22 strictly correlated electrons in a harmonic dot

In the continuous plane, 22 electrons have the angle-averaged density ρ of oscillator orbitals of unit length. By radial nodes and angular momentum, the occupations are 2 in (0, 0), 4 in (0, 1), 2 in (1, 0), 4 in (0, 2), 4 in (1, 1), 4 in (0, 3) and 2 in (2, 0). Pairs at distance d repel with w = 1/√(d² + 0.25). V is the least mean repulsion of any plan, a joint distribution of the 22 positions with density ρ.

Bounds on V are rounded outwards (lower ones down, upper ones up), and percentages come from the printed numbers.

A first bound uses only ∫r²ρ = 2·1 + 4·2 + 2·3 + 4·3 + 4·4 + 4·4 + 2·5 = 70. As Σ_{i<j} d² = 22Σ|r_i|² − |Σr_i|², the mean d² of the 231 pairs is at most (2/21)·70 ≈ 6.67, and since w is falling and convex in d², V is at least 231 times w at that d²: V ≥ 87.

Upper bounds. The mean number N(r) within r is 1, 2, … at r = 0.425, 0.621, 0.780, 0.918, 1.04, 1.16, 1.26, 1.36, 1.46, 1.55, 1.64, 1.73, 1.82, 1.91, 2.00, 2.10, 2.20, 2.32, 2.45, 2.60, 2.84. Cut ρ into 2200 thin annuli of equal weight, deal them into 100 equally likely configurations, optimize each one's angles and rotate it at random. Placing electrons at N(r) = t, 1 + t, 2 + t, … for 0 < t < 1 gives V ≤ 115.290, the zigzag t, 2 − t, 2 + t, 4 − t, 4 + t, … gives 115.228, and annealing the deal gives 115.158 (10 s).

Lower bounds. Suppose w ≥ g = u(r) + u(r′) + Σ_{l≤L} K_l(r, r′) cos lθ at all radii and mutual angles θ, where each kernel K_l is positive semidefinite. Summed over all pairs and self-pairs, its term is a sum of squared multipole moments, which average at least those of ρ (zero for l > 0). So V ≥ 21∫ρu + ½∬ρρK₀ − ½Σ∫ρK_l(r, r). A semidefinite program finds g in 22 radial splines, and interval arithmetic checks it everywhere, lowering it slightly where needed. Gaps to the best plan are relative to its repulsion:
L | unknowns | V ≥ | gap | time | g at r = r′ = 1.6
0 | 253 | 77.721 | 33% | 4 s | 0.309
1 | 506 | 99.669 | 13% | 6 s | 0.431 + 0.185 cos θ
2 | 759 | 108.123 | 6.1% | 8 s | 0.499 + 0.283 cos θ + 0.093 cos 2θ
3 | 1012 | 111.875 | 2.9% | 13 s | 0.541 + 0.344 cos θ + 0.142 cos 2θ + 0.051 cos 3θ
4 | 1265 | 113.631 | 1.3% | 16 s | 0.568 + 0.383 cos θ + 0.176 cos 2θ + 0.078 cos 3θ + 0.027 cos 4θ
6 | 1771 | 114.864 | 0.26% | 16 s | 0.597 + 0.430 cos θ + 0.213 cos 2θ + 0.110 cos 3θ + 0.054 cos 4θ + 0.024 cos 5θ + 0.008 cos 6θ
8 | 2277 | 115.089 | 0.060% | 41 s | 0.609 + 0.450 cos θ + 0.231 cos 2θ + 0.125 cos 3θ + 0.067 cos 4θ + 0.034 cos 5θ + 0.016 cos 6θ + 0.007 cos 7θ + 0.002 cos 8θ
12 | 3289 | 115.105 | 0.046% | 61 s | 0.611 + 0.453 cos θ + 0.233 cos 2θ + 0.127 cos 3θ + 0.069 cos 4θ + 0.036 cos 5θ + 0.018 cos 6θ + 0.008 cos 7θ + 0.003 cos 8θ + 0.001 cos 9θ
Terms of g under 0.0005 in size are left out.

So 115.105 ≤ V ≤ 115.158. What follows is uncertified.

The bound's derivative approximates the Kantorovich potential v = δV/δρ; a trap −v would balance the repulsion. The last three columns are averages over the best plan, for an electron at r and for the count within r:
r | N(r) | ρ | v − v(3.3) | outward force | distance to nearest neighbour | count's variance
0.18 | 0.19 | 1.9 | 7.68 | 0.54 | 0.78 | 0.2
0.32 | 0.59 | 1.7 | 7.59 | 0.88 | 0.80 | 0.2
0.77 | 2.93 | 1.4 | 6.96 | 1.8 | 0.81 | 0.2
1.1 | 5.50 | 1.3 | 6.26 | 2.4 | 0.88 | 0.7
1.3 | 7.39 | 1.2 | 5.75 | 2.7 | 0.88 | 0.6
1.5 | 9.47 | 1.1 | 5.18 | 3.0 | 0.90 | 0.7
1.7 | 11.66 | 1.0 | 4.56 | 3.2 | 0.97 | 0.7
2 | 14.95 | 0.84 | 3.57 | 3.4 | 1.0 | 0.9
2.2 | 16.96 | 0.68 | 2.90 | 3.3 | 1.0 | 0.4
2.5 | 19.37 | 0.42 | 1.96 | 3.0 | 1.2 | 0.7
3 | 21.43 | 0.11 | 0.640 | 2.3 | 1.4 | 0.2
3.3 | 21.83 | 0.036 | 0 | 2.0 | 1.6 | 0.1

How closely the rounded series for g follow w at r = r′ = 1.6 (rounded and not yet lowered, they can slightly exceed it):
θ | w | L = 1 | L = 2 | L = 4 | L = 12
15° | 1.535 | 0.610 | 0.853 | 1.159 | 1.380
30° | 1.034 | 0.591 | 0.791 | 0.974 | 1.028
45° | 0.756 | 0.562 | 0.699 | 0.757 | 0.756
60° | 0.597 | 0.524 | 0.594 | 0.580 | 0.597
75° | 0.497 | 0.479 | 0.492 | 0.473 | 0.497
90° | 0.432 | 0.431 | 0.406 | 0.419 | 0.432
105° | 0.386 | 0.383 | 0.345 | 0.385 | 0.387
120° | 0.355 | 0.339 | 0.311 | 0.353 | 0.356
150° | 0.319 | 0.271 | 0.300 | 0.311 | 0.319
180° | 0.309 | 0.246 | 0.309 | 0.310 | 0.309

Each program's dual is a relaxed pair distribution. In any plan 22 + 2⟨Σ_{i<j} cos lθ⟩ is a mean square, but these distributions need to keep it nonnegative only for l ≤ L:
l | L = 1 | L = 2 | L = 4 | L = 12 | plan
1 | 0.1 | 0.2 | 0.1 | 0.2 | 0.2
2 | −431 | 0.2 | 0.7 | 0.4 | 0.2
3 | 84 | −418 | 1.8 | 2.3 | 1.0
4 | 456 | 98 | 2.1 | 5 | 7
5 | −76 | 60 | −358 | 2.0 | 1.5
6 | −385 | 421 | 125 | 5 | 2.5